How small can Po⁴⁸⁺ be?

Po⁴⁸⁺ (krypton-like polonium) has 36 electrons and a fixed nucleus, with H = Σᵢ(−½∇ᵢ² − 84/rᵢ) + W (continuum, nonrelativistic, atomic units), where W sums 1/rᵢⱼ over 630 pairs. What do bounds on energies prove about ⟨Σrᵢ⟩, ⟨Σrᵢ²⟩ and ⟨Σ1/rᵢ²⟩ in an exact ground state, of energy E?

Bounds are rounded outwards (lower ones down, upper ones up), as are the two percentages that pin ⟨Σ1/rᵢ²⟩. The gap and percentages come from the printed numbers.

The Hartree–Fock determinant [Ar] 3d¹⁰ 4s² 4p⁶ ¹S gives E ≤ −19052. So for an observable A and any number t, a lower bound L on H + tA gives, in the ground state, t⟨A⟩ ≥ L − E ≥ L + 19052. Smearing the 36 electrons to Gaussians of width s lowers their repulsion, and their difference from a screening charge (charges q shaped like exp(−r²/a²)) has a positive Coulomb energy. Dropping that square gives Onsager's inequality W ≥ Σᵢu(rᵢ) − D, with u(r) = maxₛ[Σq erf(r/√(a² + s²))/r − 1/(√(2π)s)] and D = ΣΣqq′/√(π(a² + a′²)). That leaves independent electrons, whose lowest levels we add up. At t = 0, (q, a) = (1.6, 0.017), (5.9, 0.048), (17.3, 0.13), (11.1, 0.3) gives D ≤ 3682.87 (the unrounded sum of self-energies near 60.1, 289, 918, 164 and cross terms near 209, 238, 66.7, 831, 243, 663). At a few radii, with one term for each Gaussian and the smeared electron's self-energy last, adding the terms as rounded:

r | best s | u(r) | screened charge 84 − ru
0.01 | 0.012 | 81 + 133 + 149 + 42 − 33 = 372 | 80.3
0.02 | 0.015 | 63 + 126 + 148 + 42 − 27 = 352 | 77.0
0.05 | 0.024 | 31.5 + 95.9 + 140.9 + 41.2 − 16.6 = 292.9 | 69.4
0.1 | 0.038 | 16.0 + 57.8 + 121.7 + 40.0 − 10.5 = 225.0 | 61.5
0.2 | 0.068 | 8.0 + 29.5 + 81.8 + 35.6 − 5.9 = 149.0 | 54.2
0.5 | 0.19 | 3.20 + 11.80 + 34.53 + 21.17 − 2.10 = 68.60 | 49.7
1 | 0.44 | 1.60 + 5.89 + 17.26 + 11.01 − 0.91 = 34.85 | 49.2

Lower bounds on the filled levels of −½∇² − 84/r + u are 1s² −3172.96, 2s² −619.36, 2p⁶ −602.30, 3s² −216.42, 3p⁶ −208.30, 3d¹⁰ −193.10, 4s² −104.92, 4p⁶ −101.23, so E ≥ −15629.30 − 3682.87 ≥ −19313. That gap, 261 or 1.4% of the upper bound's size, gets divided by t, so t can't be small, while a large t distorts the atom.

The virial theorem puts the kinetic energy at T ≤ 19313. Hardy's inequality gives ⟨Σ1/rᵢ²⟩ ≤ 8T ≤ 154504. Filling oscillator shells, 2 × 1.5 + 6 × 2.5 + 12 × 3.5 + 16 × 4.5 = 132, gives ⟨Σrᵢ²⟩ ≥ 132²/2T ≥ 0.45. Filling hydrogenic ones gives ⟨Σ1/rᵢ⟩ ≤ 2√((2/2 + 8/8 + 18/18 + 8/32)T) ≤ 502, so ⟨Σrᵢ⟩ ≥ 36²/502 ≥ 2.58. Adding tA to the one-electron potential, and refitting the screening, gives, around the best t:

A | t | L | ⟨A⟩
Σ1/rᵢ² | −0.015 | −19909 | ≤ 57134
Σ1/rᵢ² | −0.03 | −20598 | ≤ 51534
Σ1/rᵢ² | −0.07 | −23202 | ≤ 59286
Σ1/rᵢ² | 0.02 | −18626 | ≥ 21300
Σ1/rᵢ² | 0.05 | −17766 | ≥ 25720
Σ1/rᵢ² | 0.1 | −16634 | ≥ 24180
Σrᵢ | 200 | −18110 | ≥ 4.71
Σrᵢ | 500 | −16526 | ≥ 5.05
Σrᵢ | 1000 | −14184 | ≥ 4.86
Σrᵢ² | 300 | −18856 | ≥ 0.65
Σrᵢ² | 700 | −18384 | ≥ 0.95
Σrᵢ² | 1500 | −17658 | ≥ 0.92

With the term 700r², (q, a) = (1.6, 0.017), (5.5, 0.048), (17.4, 0.13), (11.4, 0.2) gives D ≤ 4098.53 and, per electron, the lower bounds 1s² −3158.08, 2s² −599.39, 2p⁶ −583.53, 3s² −180.32, 3p⁶ −174.10, 3d¹⁰ −163.21, 4f⁸ −28.94, so H + tA ≥ −14284.98 − 4098.53 ≥ −18384. Hence ⟨Σrᵢ²⟩ ≥ (−18384 + 19052)/700 ≥ 0.95. Compared with t = 0, this filling has 8 more in 4f, with 2 fewer in 4s and 6 fewer in 4p.

With the term 500r, (q, a) = (1.6, 0.017), (5.2, 0.047), (16.8, 0.12), (12.4, 0.19) gives D ≤ 4288.85 and, per electron, the lower bounds 1s² −3138.17, 2s² −558.51, 2p⁶ −546.62, 3s² −114.42, 3p⁶ −110.51, 3d¹⁰ −104.45, 4f⁸ 46.65, so H + tA ≥ −12236.28 − 4288.85 ≥ −16526. Hence ⟨Σrᵢ⟩ ≥ (−16526 + 19052)/500 ≥ 5.05.

The term −0.03/r² lowers the effective l of s states to √(¼ − 0.06) − ½ = −0.064. Then (q, a) = (1.7, 0.016), (5.2, 0.046), (16.9, 0.12), (12.2, 0.3) gives D ≤ 3732.00 and, per electron, the lower bounds 1s² −3661.35, 2s² −670.41, 2p⁶ −615.77, 3s² −228.73, 3p⁶ −211.73, 3d¹⁰ −194.70, 4s² −109.10, 4p⁶ −102.39, so H + tA ≥ −16865.52 − 3732.00 ≥ −20598. Hence ⟨Σ1/rᵢ²⟩ ≤ (−20598 + 19052)/(−0.03) ≤ 51534.

For comparison, per electron in the determinant's (not canonical) orbitals:

subshell | ⟨1/r²⟩ | ⟨r⟩ | ⟨r²⟩
1s | 13957 | 0.0180 | 0.000433
2s | 1574 | 0.0755 | 0.00668
2p | 526 | 0.0638 | 0.00492
3s | 376 | 0.186 | 0.0394
3p | 125 | 0.177 | 0.0360
3d | 72.6 | 0.154 | 0.0274
4s | 127 | 0.365 | 0.149
4p | 42.1 | 0.361 | 0.147
sum over all 36 | 36953 | 6.44 | 1.79

So ⟨Σ1/rᵢ²⟩, of which 1s supplies 76%, is pinned between 69% and 140% of the determinant's value. The bound on ⟨Σrᵢ⟩ reaches 78% (from T alone, 40%), and that on ⟨Σrᵢ²⟩, of which 4p supplies 49%, reaches 53% (from T alone, 25%). Neither gets an upper bound, since for t < 0 the energy is unbounded below.